Concavity in a coupling for a lattice exciton on two tetrahedra that share an edge

The bonds ⟨ij⟩ are 1–2, 1–3, 1–4, 2–3, 2–4, 3–4, 3–5, 3–6, 4–5, 4–6, 5–6. An electron hops with amplitude −t and a hole with −t′. They have energy U on the same site and V on bonded sites. Bound the lowest eigenvalue E(U) over the whole range given, and at its midpoint the ground-state mean O of dH/dU, which is the projector on sharing a site.
  (a) t = 1; t′ = 3; V = −1; −14 ≤ U ≤ −10
  (b) t = 1 on 1–2, 3–4, 5–6 and 2 elsewhere; t′ = 3 on 3–4, 2 on 1–2, 5–6 and 1 elsewhere; V = −2; −15 ≤ U ≤ −9
  (c) t = 1; t′ = 1; V = −2; −3 ≤ U ≤ −1

Bounds are rounded outwards (lower ones down, upper ones up). Percentages come from the rounded numbers as printed.

(a) Let ψ depend on the particles' sites, in the order named. No off-diagonal element is positive, so by Perron–Frobenius some ground state is nonnegative and has every symmetry. Up to the site permutations (1 5 2 6), (1 2) and (3 4), the amplitudes (with their weights) are ψ₁ on [1,1] (4), ψ₂ on [1,2] (4), ψ₃ on [1,3] (8), ψ₄ on [1,5] (8), ψ₅ on [3,1] (8), ψ₆ on [3,3] (2), ψ₇ on [3,4] (2). The weight w counts the configurations that share an amplitude. H is symmetric for the squared norm Σ wψ², and ⟨H⟩ = Σ wψ(Hψ)/Σ wψ². On the amplitudes, H acts as
  (Hψ)₁ = Uψ₁ − 4ψ₂ − 6ψ₃ − 2ψ₅
  (Hψ)₂ = −4ψ₁ − ψ₂ − 6ψ₃ − 2ψ₅
  (Hψ)₃ = −3ψ₁ − 3ψ₂ − 5ψ₃ − 6ψ₄ − ψ₆ − ψ₇
  (Hψ)₄ = −6ψ₃ − 4ψ₄ − 2ψ₅
  (Hψ)₅ = −ψ₁ − ψ₂ − 2ψ₄ − 5ψ₅ − 3ψ₆ − 3ψ₇
  (Hψ)₆ = −4ψ₃ − 12ψ₅ + Uψ₆ − 4ψ₇
  (Hψ)₇ = −4ψ₃ − 12ψ₅ − 4ψ₆ − ψ₇

For any positive ψ, the lowest level is a weighted average of the entry-by-entry ratios Hψ/ψ, as the overlap of ψ with that nonnegative ground state shows. So the least ratio is a lower bound (Barta). Barta's bound at the two ends:
  at U = −14, ψ = (15, 7, 9, 5, 11, 33, 15) gives Hψ = (−314, −143, −189, −96, −231, −690, −315) and E ≥ −21
  at U = −10, ψ = (23, 14, 18, 10, 21, 49, 29) gives Hψ = (−436, −256, −339, −190, −396, −930, −549) and E ≥ −19
A minimum of linear functions is concave, so in between E lies above the chord through these bounds: E ≥ −14 + 0.5U.

The trial state (6, 3, 4, 2, 5, 13, 7) gives
  E ≤ [−1104 − 732 − 2528 − 672 − 3920 − 2704 − 1890 + (144 + 338)U]/(144 + 36 + 128 + 32 + 200 + 338 + 98) = (−13550 + 482U)/976,
so −20.000 ≤ E(−12) ≤ −19.8. The midpoint's ground state is a trial state at both ends, so E(midpoint ± s) ≤ E(midpoint) ± sO. Thus (−19 + 19.8)/2 ≤ O ≤ (−19.8 + 21)/2, or 0.400 ≤ O ≤ 0.600. Numerically (uncertified) E(−12) ≈ −19.816 and O ≈ 0.496, so the range is 40% of |O|.

(b) Now
  (Hψ)₁ = Uψ₁ − 3ψ₂ − 2ψ₃ − 4ψ₅
  (Hψ)₂ = −3ψ₁ − 2ψ₂ − 2ψ₃ − 4ψ₅
  (Hψ)₃ = −ψ₁ − ψ₂ − 6ψ₃ − 2ψ₄ − 2ψ₆ − 2ψ₇
  (Hψ)₄ = −2ψ₃ − 3ψ₄ − 4ψ₅
  (Hψ)₅ = −2ψ₁ − 2ψ₂ − 4ψ₄ − 5ψ₅ − ψ₆ − ψ₇
  (Hψ)₆ = −8ψ₃ − 4ψ₅ + Uψ₆ − 4ψ₇
  (Hψ)₇ = −8ψ₃ − 4ψ₅ − 4ψ₆ − 2ψ₇

Barta's bound at the two ends:
  at U = −15, ψ = (22, 8, 14, 5, 11, 53, 21) gives Hψ = (−426, −154, −272, −87, −209, −1035, −410) and E ≥ −1035/53 ≥ −19.53
  at U = −9, ψ = (23, 14, 23, 9, 18, 55, 34) gives Hψ = (−367, −215, −371, −145, −289, −887, −544) and E ≥ −371/23 ≥ −16.14
The chord gives E ≥ −11.055 + 0.565U.

The trial state (6, 3, 5, 2, 4, 15, 7) gives
  E ≤ [−840 − 600 − 3480 − 512 − 2176 − 2520 − 1820 + (144 + 450)U]/(144 + 36 + 200 + 32 + 128 + 450 + 98) = (−11948 + 594U)/1088,
so −17.835 ≤ E(−12) ≤ −17.53. The ends then give (−16.14 + 17.53)/3 ≤ O ≤ (−17.53 + 19.53)/3, or 0.463 ≤ O ≤ 0.667. Numerically E(−12) ≈ −17.552 and O ≈ 0.561, so the range is 36% of |O|.

(c) Now
  (Hψ)₁ = Uψ₁ − 2ψ₂ − 2ψ₃ − 2ψ₅
  (Hψ)₂ = −2ψ₁ − 2ψ₂ − 2ψ₃ − 2ψ₅
  (Hψ)₃ = −ψ₁ − ψ₂ − 4ψ₃ − 2ψ₄ − ψ₆ − ψ₇
  (Hψ)₄ = −2ψ₃ − 2ψ₄ − 2ψ₅
  (Hψ)₅ = −ψ₁ − ψ₂ − 2ψ₄ − 4ψ₅ − ψ₆ − ψ₇
  (Hψ)₆ = −4ψ₃ − 4ψ₅ + Uψ₆ − 2ψ₇
  (Hψ)₇ = −4ψ₃ − 4ψ₅ − 2ψ₆ − 2ψ₇

Barta's bound at the two ends:
  at U = −3, ψ = (22, 20, 27, 14, 27, 44, 40) gives Hψ = (−214, −192, −262, −136, −262, −428, −384) and E ≥ −107/11 ≥ −9.73
  at U = −1, ψ = (27, 30, 41, 23, 41, 54, 60) gives Hψ = (−251, −278, −381, −210, −381, −502, −556) and E ≥ −251/27 ≥ −9.30
The chord gives E ≥ −9.085 + 0.215U.

The trial state (3, 3, 4, 2, 4, 6, 6) gives
  E ≤ [−264 − 336 − 1216 − 320 − 1216 − 528 − 672 + (36 + 72)U]/(36 + 36 + 128 + 32 + 128 + 72 + 72) = (−4552 + 108U)/504,
so −9.515 ≤ E(−2) ≤ −9.46. The ends then give (−9.3 + 9.46) ≤ O ≤ (−9.46 + 9.73), or 0.160 ≤ O ≤ 0.270. Numerically E(−2) ≈ −9.464 and O ≈ 0.206, so the range is 53% of |O|.